The one-dimensional soft-Coulomb model of H₄⁺

Three electrons on a continuous line repel by w(r) = 1/√(r² + 0.25), in atomic units. Fixed nuclei of charges 1, 1, 1 and 1 at x = −2.75, −0.75, 1.25 and 2.75 attract each with v(x) = −1/√((x + 2.75)² + 0.25) − 1/√((x + 0.75)² + 0.25) − 1/√((x − 1.25)² + 0.25) − 1/√((x − 2.75)² + 0.25). E is the lowest quartet. Nuclear repulsion is not included.

Bounds, including those on v, orbital energies and Onsager's cost, are rounded outwards (lower ones down, upper ones up). Gaps come from the printed numbers.

Cutting the line at ±9 with Neumann conditions can only lower E, and v ≥ −0.476 outside. With one, two or three electrons out there, their repulsion dropped and the rest bounded as below, the energy is at least −4.924 − 0.476 = −5.400, −2.808 − 2 × 0.476 = −3.760 or −3 × 0.476 = −1.428. So a lower bound for |x| < 9 holds on the whole line, up to −5.400.

At the nuclei, v(−2.75) = −2 − 1/√4.25 − 1/√16.25 − 1/√30.5 = −2.914, v(−0.75) = −1/√4.25 − 2 − 1/√4.25 − 1/√12.5 = −3.253, v(1.25) = −1/√16.25 − 1/√4.25 − 2 − 1/√2.5 = −3.366 and v(2.75) = −1/√30.5 − 1/√12.5 − 1/√2.5 − 2 = −3.096. Inside the cuts, orbitals 1 to 6 have energies of at least −2.808, −2.496, −2.071, −1.722, −1.068, −0.804. Dropping w gives E ≥ −2.808 − 2.496 − 2.071 = −7.375.

Onsager: w is positive definite, so the three electrons with countercharges 0.6, 0.6, 0.6 and 0.6 at −2.75, −0.75, 1.25 and 2.75 have energy ≥ 0, self-terms included. In place of their repulsion, v becomes −0.4/√((x + 2.75)² + 0.25) − 0.4/√((x + 0.75)² + 0.25) − 0.4/√((x − 1.25)² + 0.25) − 0.4/√((x − 2.75)² + 0.25), at a cost of ½(3 + 0.6² + 0.6² + 0.6² + 0.6²)w(0) + 0.36w(1.5) + 0.72w(2) + 0.36w(3.5) + 0.36w(4) + 0.36w(5.5) ≤ 5.274. The new levels inside the cuts give E ≥ −1.076 − 0.861 − 0.577 − 5.274 = −7.788, worse than dropping w.

A preliminary trial state gives E ≤ −6.18. Bazley's inequality w ≥ P[P(w + c)⁻¹P]⁻¹P − c holds for any projection P and shift c > 0. If P keeps the orbital products with energy under the cutoff −6.18 + 3c, all others stay at or above −6.18, and a finite matrix gives the bound. Projected singly, the pairs in the orbitals (1,2,3), even or odd under exchange, would trade means for harmonic means:
pair | number | ⟨w⟩ | 1/⟨1/(w + 0.05)⟩ − 0.05
(1,2) odd | 1 | 0.672 − 0.253 ≈ 0.419 | 0.356
(1,3) odd | 1 | 0.570 − 0.139 ≈ 0.431 | 0.350
(2,3) odd | 1 | 0.634 − 0.207 ≈ 0.427 | 0.315
First order is about −7.375 + 0.419 + 0.431 + 0.427 ≈ −6.098. The cutoff −6.03 keeps six quartets and gives −6.236. The best trial state's main configurations in the first eight orbitals have these uncertified weights.
orbitals | energy | in that matrix's lowest state | in the best trial state
(1,2,3) | −2.808 − 2.496 − 2.071 = −7.375 | 0.9304 | 0.9103
(1,3,4) | −2.808 − 2.071 − 1.722 = −6.601 | 0.0344 | 0.0466
(1,2,5) | −2.808 − 2.496 − 1.068 = −6.372 | 0.0126 | 0.0163
(1,2,4) | −2.808 − 2.496 − 1.722 = −7.026 | 0.0172 | 0.0158
(2,3,4) | −2.496 − 2.071 − 1.722 = −6.289 | 0.0053 | 0.0066
(3,4,5) | −2.071 − 1.722 − 1.068 = −4.861 | left out | 0.0011
(2,4,6) | −2.496 − 1.722 − 0.804 = −5.022 | left out | 0.0003
all others | – | 0.0001 | 0.0030

Rayleigh–Ritz with walls at ±9 gives upper bounds, and gaps are relative to w's effect, 1.19.
c | cutoff | Neumann states | lower | upper | gap | time
0.05 | −6.03 | 6 | −6.236 | −6.177 | 5.0% | 30 ms
0.3 | −5.28 | 19 | −6.204 | −6.178 | 2.2% | 30 ms
0.7 | −4.08 | 59 | −6.1938 | −6.1863 | 0.63% | 30 ms
1.5 | −1.68 | 251 | −6.1900 | −6.1880 | 0.17% | 60 ms
3 | 2.82 | 928 | −6.18889 | −6.18852 | 0.031% | 0.41 s
With fewer states, Neumann cuts at ±4 give −6.355 inside but only −6.429 outside, and walls there give −5.999. Neumann cuts at ±6 give −6.191 inside and −5.700 outside, and walls there give −6.187. Altogether −6.18889 ≤ E ≤ −6.18852.

Moving the four nuclei gives:
spacings | nuclear repulsion | that plus E
1, 1, 0.5 | 4.7128 | [−2.8822, −2.8771]
1.5, 1.5, 1 | 3.1284 | [−3.7230, −3.7206]
2, 2, 1.5 | 2.314582 | [−3.87431, −3.87393]
2.5, 2.5, 2 | 1.8319 | [−3.82485, −3.82442]
3.5, 3.5, 3 | 1.2902 | [−3.66696, −3.66682]
So along this path the total has a local minimum between (1.5, 1.5, 1) and (2.5, 2.5, 2).